Cutting an acyclic C₁₄H₁₆ non-Kekulé diradical into fragments: lower bounds in the Hubbard model

The molecule is C₁₄H₁₆, with the SMILES [CH2]C(=C)C(=CC=C)C=C(C=C)C([CH2])=C. Its 14 carbons, numbered in that order, have one π orbital each, and the 13 bonds are 1–2–3, 4–5–6–7, 8–9–10–11, 12–13, 2–4, 4–8, 9–12 and 12–14. The Hamiltonian is H = −t Σ hᵢⱼ + U Σ nᵢ↑nᵢ↓, where hᵢⱼ = Σσ (c†ᵢσ cⱼσ + h.c.) hops along a bond. Here t = 1 and U = 2, so energies are in units of t.

We bound E₀, the lowest energy of this finite lattice model with 14 π electrons, using interacting pieces of at most six atoms.

Bounds are rounded outwards (lower ones down, upper ones up), unless marked “about”. Gaps and percentages come from the printed numbers.

From above, the best determinant found, with Sᶻ = 1, gives −9.789 and a matrix-product state of bond dimension 200 gives E₀ ≤ −10.583, with a hopping energy of −14.8. For a lower bound, put xᵢ = nᵢ − 1 and qᵢ = xᵢ²/2. Since Σxᵢ = 0, the on-site terms equal 2Σqᵢ. If H is cut into pieces, E₀ is at least the sum of their lowest eigenvalues, each taken over all electron numbers N and spins S (Anderson's bound).

Start with the bonds. Each term is shared equally among those of the 13 pieces that contain it. Like pieces share a row.

piece | how many | N, S | energy ≥
−h₁₂ + 2q₁ + (2/3)q₂ | 4 | 2, 0 | −1.4416
−h₂₄ + (2/3)(q₂ + q₄) | 2 | 2, 0 | −1.6943
−h₄₅ + (2/3)q₄ + q₅ | 4 | 2, 0 | −1.6263
−h₅₆ + q₅ + q₆ | 1 | 2, 0 | −1.5616
−h₆₇ + q₆ + 2q₇ | 2 | 2, 0 | −1.3861

So E₀ ≥ −4×1.4416 − 2×1.6943 − 4×1.6263 − 1.5616 − 2×1.3861 = −19.9940. The pieces' ground states disagree: ⟨q₂⟩ is 0.171 in {1, 2} but 0.209 in {2, 4} (the symmetry-averaged trial state has 0.185). Moving a little of a term to the piece where it contributes the higher energy raises the sum.

The next table tunes the shares, then adds a free-electron piece that spans the whole graph (its minimum is −Σ|one-electron levels|), and then lets overlapping pieces trade terms Sᵢ·Sⱼ, xᵢxⱼ and longer hops that cancel in the sum. A piece that lies inside a larger one is dropped.

pieces | how many | atoms in each | equal | tuned | free piece | trades | gap/hopping energy | seconds
bonds | 13 | 2 | −19.994 | −19.926 | −14.012 | −14.012 | 23% | 1.7
stars (an atom and its neighbours) | 8 | 3–4 | −12.302 | −11.378 | −11.373 | −11.327 | 5.0% | 2.7
connected triples | 16 | 3 | −13.990 | −13.086 | −12.295 | −12.253 | 11% | 4.0
connected sets of four | 21 | 4 | −14.430 | −11.279 | −11.278 | −11.151 | 3.8% | 12
bonds with all their neighbours | 7 | 4–6 | −12.699 | −11.143 | −11.141 | −10.941 | 2.4% | 14

For the bonds with all their neighbours, the three steps remove 74%, 0.1% and 9% of the equal shares' gap. Without the free piece, the tuned bonds do worse than simply dropping U, which gives about −15.94.

Here is a whole certificate on the bonds with all their neighbours, with the shares from the column “tuned” rounded. Two pieces are left with no terms. A piece's slack is its mean in the trial state less its bound.

piece | copies | N, S | energy ≥ | slack
−(h₁₂ + h₂₃) − 0.7h₂₄ − 0.2(h₄₅ + h₄₈) + 2(q₁ + q₂ + q₃) + 0.8q₄ | 1 | tie, 5 to 7 electrons | −2.486 | 0.065
−0.3h₂₄ − 0.6h₄₅ − 0.8h₄₈ − 0.4h₈₉ + 1.5q₄ + 0.5q₅ + 1.7q₈ | 1 | 5, 1/2 | −1.878 | 0.239
−0.2h₄₅ − (h₅₆ + h₆₇) − 0.3q₄ + 1.5q₅ + 2(q₆ + q₇) | 1 | 3, 1/2 or 5, 1/2 | −2.070 | 0.111
−0.3h₈₉ − 0.8h₉,₁₀ − 0.2h₉,₁₂ − h₁₀,₁₁ + 0.2q₈ + 0.9q₉ + 2(q₁₀ + q₁₁) | 1 | 5, 1/2 | −2.110 | 0.091
−0.3h₈₉ − 0.2h₉,₁₀ − 0.8h₉,₁₂ − (h₁₂,₁₃ + h₁₂,₁₄) + 0.1q₈ + 1.1q₉ + 2(q₁₂ + q₁₃ + q₁₄) | 1 | 6, 0 | −2.629 | 0.084

So E₀ ≥ −2.486 − 1.878 − 2.070 − 2.110 − 2.629 = −11.173. The slacks add up to 0.590, which is this certificate's gap, and 41% of that lies in the piece on {2, 4, 5, 8, 9}. The best entry in the table of all the cuts gives −10.941 ≤ E₀ ≤ −10.583.